Bounds on the magnetization of the extended Hubbard model on a chain with triangles, pentagons and three sites per cell at n = 1

Spin-½ electrons move on an infinite one-dimensional lattice with sites A, B and C in each cell. Each cell's bonds, with the far end's cell offset in brackets, are of five types:
  α: A–B
  β: B–C
  γ: A–C(1)
  δ: B–C(1)
  ζ: C–A(1)
Coordination numbers are 3 for A and B, and 4 for C.

  H = Σ_bonds [−t T_ij + V q_i q_j] + Σ_sites (U/2) q_i²,

with T_ij = Σ_σ (c†_iσ c_jσ + h.c.) and q_i = n_i − 1. Here t = 1, V = 1 and U = 8. There is n = 1 electron per site. Let m be twice the total Sᶻ per site, and e(m) the lowest energy per site at that m. How large can m be in a ground state, with and without a field term −b m?

Bounds are rounded outwards (lower ones down, upper ones up), the lines' intercepts down and trial values Φ up. Percentages come from the printed numbers, and the percentage of saturation is rounded up.

Lower bounds come from Anderson's argument. In a symmetry-averaged state equivalent terms have equal means, so one cell of H − μ Σ q_i − 2bSᶻ has the same mean as any cluster operator h with the same total coefficient for each type of term. That mean is at least the lowest level of h over all particle numbers, or the sum of these if several clusters share h. The coefficients are optimized on the sites A0 B0 C0 C1 (I) and C0 A1 B1 C2 (II), and then on A0 B0 C0 A1 B1 C1 C2, there with T_ij and S_i·S_j allowed on further pairs (S_i the spin at i), in 4 s a point. Sites are named by position, so B1 is site B of cell 1. Upper bounds are from matrix-product states of bond dimension up to 56. The gap between the two is given relative to the energy 0.475 that the lowest trial state gains over uncorrelated sites, filled at random so as to minimize just the on-site terms. These have energy 0.

At m = 1/9, with sites numbered from 1 as listed, the coefficients on four sites, at μ = −0.07 and b = 0.22, round to
  h on I = −0.5 T_12 − T_23 − 0.21 T_14 − 0.79 T_24 + 0.01 q_1² + 3.99 q_2² + 1.17 q_3² + 0.83 q_4² + 0.5 q_1 q_2 + q_2 q_3 − 0.14 q_1 q_4 + 1.14 q_2 q_4 − 0.06 q_1 + 0.13 q_2 + 0.25 q_3 − 0.21 q_4 − 0.44 Sᶻ_2 − 0.25 Sᶻ_3 + 0.03 Sᶻ_4.
  h on II = −0.5 T_23 − 0.79 T_24 − 0.21 T_34 − T_12 + 3.99 q_2² + 0.01 q_3² + 1.17 q_1² + 0.83 q_4² + 0.5 q_2 q_3 + 1.14 q_2 q_4 − 0.14 q_3 q_4 + q_1 q_2 + 0.13 q_2 − 0.06 q_3 + 0.25 q_1 − 0.22 q_4 − 0.44 Sᶻ_2 − 0.25 Sᶻ_1 + 0.03 Sᶻ_4.
With 0, 1, 2, … electrons the lowest levels are about 8.39, 1.31, −0.61, −1.274, −1.273, −1.273, −0.80, 1.28, 8.61 on I; 8.40, 1.32, −0.60, −1.273, −1.273, −1.274, −0.80, 1.27, 8.60 on II. The proved minima give e ≥ [−1.2736 − 1.2740 + 0.22 × 1/3]/3 ≥ −0.825. A separate certificate, not shown, has less rounded coefficients, and its own minima over all particle numbers give −0.823.

At m = 7/9, the coefficients on four sites, at μ = 0.07 and b = 1.18, round to
  h on I = −0.5 T_12 − T_23 − 0.47 T_14 − 0.53 T_24 + 0.05 q_1² + 3.95 q_2² + 0.86 q_3² + 1.14 q_4² + 0.5 q_1 q_2 + q_2 q_3 − 1.07 q_1 q_4 + 2.07 q_2 q_4 − 0.01 q_1 − 0.06 q_2 − 0.04 q_3 − 0.48 Sᶻ_1 − 1.88 Sᶻ_2 − 0.67 Sᶻ_3 − 0.51 Sᶻ_4.
  h on II = −0.5 T_23 − 0.53 T_24 − 0.47 T_34 − T_12 + 3.95 q_2² + 0.05 q_3² + 0.86 q_1² + 1.14 q_4² + 0.5 q_2 q_3 + 2.07 q_2 q_4 − 1.07 q_3 q_4 + q_1 q_2 − 0.06 q_2 − 0.01 q_3 − 0.03 q_1 − 1.88 Sᶻ_2 − 0.48 Sᶻ_3 − 0.67 Sᶻ_1 − 0.51 Sᶻ_4.
The levels are about 8.61, −0.14, −1.44, −1.766, −1.772, −1.771, −1.38, −0.23, 8.39 on I; 8.60, −0.15, −1.44, −1.766, −1.772, −1.770, −1.38, −0.22, 8.40 on II. The proved minima give e ≥ [−1.7718 − 1.7716 + 1.18 × 7/3]/3 ≥ −0.264. A separate certificate with less rounded coefficients gives −0.263.

The table's other lower bounds, including all those on 7 sites, come from separate certificates that are not shown. Unless stated otherwise, what follows uses the better lower bound in each row. Full polarization is m = 1. Each certificate holds at every m, as a line of slope b below e(m).
m | lower bound, 4 sites | lower bound, 7 sites | upper bound | gap | the better bound's line
0 | −0.834 | −0.652 | −0.475 | 37% | −0.652
1/9 | −0.823 | −0.647 | −0.463 | 39% | −0.659 + 0.103m
1/3 | −0.719 | −0.572 | −0.439 | 28% | −0.739 + 0.499m
5/9 | −0.524 | −0.430 | −0.322 | 23% | −0.878 + 0.806m
2/3 | −0.393 | −0.329 | −0.250 | 17% | −0.949 + 0.93m
7/9 | −0.263 | −0.222 | −0.171 | 11% | −0.999 + 0.998m
The fully polarized state is a single product state, with e(1) = 0 exactly.

Without a field, no line may lie above a trial energy at the ground state's m. Here the state with m = 0 reaches −0.475, so m ≤ (−0.475 + 0.878)/0.806 ≤ 0.50. That is 50% of saturation at most. By convexity and spin reversal e(0) is the minimum, so full polarization costs at least 0.000 + 0.475 = 0.475 and at most 0.000 + 0.652 = 0.652 per site. To beat the state with m = 7/9, saturation needs b ≥ (0.000 + 0.171)/(2/9) ≥ 0.769.

In a field, m minimizes e − bm. A line a + sm and a trial value Φ of e − bm then require a + (s − b)m ≤ Φ.
  At b = 0.2 the state with m = 1/3 reaches −0.505, so m ≤ (−0.505 + 0.949)/(0.93 − 0.2) ≤ 0.61.
  At b = 0.4 the state with m = 1/3 reaches −0.572, so m ≤ (−0.572 + 0.949)/(0.93 − 0.4) ≤ 0.72.
  At b = 0.6 the state with m = 5/9 reaches −0.655, so m ≤ (−0.655 + 0.999)/(0.998 − 0.6) ≤ 0.87.
  At b = 0.8 the state with m = 1 reaches −0.800, so m ≥ (−0.800 + 0.739)/(0.499 − 0.8) ≥ 0.20.

Convexity also brackets the field that holds a given m between chords (lower limits under 0.01 are left out):
  m = 1/9: b ≤ (−0.171 + 0.647)/(2/3) ≤ 0.72
  m = 1/3: b ≤ (0.000 + 0.572)/(2/3) ≤ 0.86
  m = 5/9: b ≥ (−0.430 + 0.475)/(5/9) ≥ 0.08 and b ≤ (0.000 + 0.430)/(4/9) ≤ 0.97
  m = 2/3: b ≥ (−0.329 + 0.439)/(1/3) ≥ 0.33 and b ≤ (0.000 + 0.329)/(1/3) ≤ 0.99
  m = 7/9: b ≥ (−0.222 + 0.439)/(4/9) ≥ 0.48 and b ≤ (0.000 + 0.222)/(2/9) ≤ 1.00